Temple and Schur bounds for Fe₅ as a bow tie

Site 1 is Fe²⁺ (s = 2); sites 2, 3, 4, 5 are Fe³⁺ (s = 5/2). H = Σ J Sᵢ·Sⱼ over 6 bonds (model values, cm⁻¹):
J = 20 on 4–5
J = 18 on 2–3
J = 6 on 1–3, 1–4, 1–5
J = 4 on 1–2
Bound E(S), the lowest energy of total spin S, and find the ground state's spin.

Bounds are rounded outwards (lower ones down, upper ones up), and the terms of Schur's sum are rounded up. Errors and differences come from the printed numbers.

With S(…) summing spins, H is H₀ = 18 S₂·S₃ + 20 S₄·S₅ + 6 S₁·S(2,3,4,5) plus V = −2 S₁·S₂. If S(2,3), S(4,5) and S(2,3,4,5) have spins a, b and c, H₀ has Kambe's levels ε = 9 a(a+1) + 10 b(b+1) − 3 c(c+1) + 3 S(S+1) − 350.5. Also −2 S₁·S₂ ≥ −2×2×(5/2) = −10.

By Weyl, a sector's nth level is at least its nth ε − 10; ρ is this bound for n = 2. Its first Kambe state has ⟨H⟩ = η ≥ E, where each bond of V adds J × projection factors × the dot product of the groups it joins. V's squared elements w to other states follow from 6j symbols, and only nonzero ones are listed. Temple gives E ≥ η − Σw/(ρ − η) if η < ρ. The Schur complement gives E ≥ L if L < ρ and Σ w/(ε − 10 − L) ≤ η − L.

S = 2, 90 multiplets: (a, b, c) = (0, 0, 0) at ε = −332.5, (1, 0, 1) at −320.5, (0, 1, 1) at −318.5, (1, 1, 2) at −312.5, …
  η = −332.5 + 0 = −332.5, and ρ = −330.5.
  To (1, 0, 1) at −320.5: w = 2²×35/2 = 70
  Temple: E ≥ −332.5 − 70/2 ≥ −367.50, worse than Weyl's −342.5.
  Schur: L = −339.93 works, as 70/9.43 ≤ 7.424 ≤ 7.43.

S = 1, 60 multiplets: (a, b, c) = (1, 0, 1) at ε = −332.5, (0, 1, 1) at −330.5, (1, 1, 2) at −324.5, (1, 1, 1) at −312.5, …
  η = −332.5 − 2×(1/2)×(−3) = −329.5, and ρ = −340.5.
  To (2, 0, 2) at −308.5: w = 2²×24/5 = 19.2
  Temple fails, as η ≥ ρ.
  Schur: L = −340.51 works, as 19.2/22.01 ≤ 0.873 ≤ 11.01. Only L < ρ stops L from rising, although V doesn't couple the first state to the second.

S = 0, 21 multiplets: (a, b, c) = (1, 1, 2) at ε = −330.5, (2, 0, 2) at −314.5, (0, 2, 2) at −308.5, (2, 1, 2) at −294.5, …
  η = −330.5 − 2×(1/4)×(−6) = −327.5, and ρ = −324.5.
  To (2, 1, 2) at −294.5: w = 2²×24/5 = 19.2
  Temple: E ≥ −327.5 − 19.2/3 ≥ −333.90.
  Schur: L = −328.31 works, as 19.2/23.81 ≤ 0.807 ≤ 0.81.

Diagonalization certifies −336.8046 ≤ E(2) ≤ −336.8045. Errors from that upper end, relative to η − E ≈ −332.5 + 336.8045 = 4.3045, with Schur and Ritz keeping the lowest Kambe states exactly:
  Weyl: ≥ −342.5 (132%)
  Temple: ≥ −367.50 (713%)
  1 state: ≥ −339.93 (73%), ≤ −332.5 (100%)
  2 to 5 states: ≥ −336.897 (2.1%), ≤ −336.59 (5.0%)
  10 states: ≥ −336.8050 (0.012%), ≤ −336.8028 (0.039%)
Second-order perturbation theory, −332.5 − 70/12 ≈ −338.33, is too low by 35% of η − E.

For other spins Weyl gives E(3) ≥ −312.5 from (1, 0, 1), E(4) ≥ −280.5 from (1, 1, 2), E(5) ≥ −232.5 from (2, 1, 3), and no less for the rest. That leaves S = 1 and 2 open. With every sector diagonalized, E(2) ≤ −336.8045 and any other spin has E ≥ −334.536, so 2 is lowest, by at least 2.2685 cm⁻¹.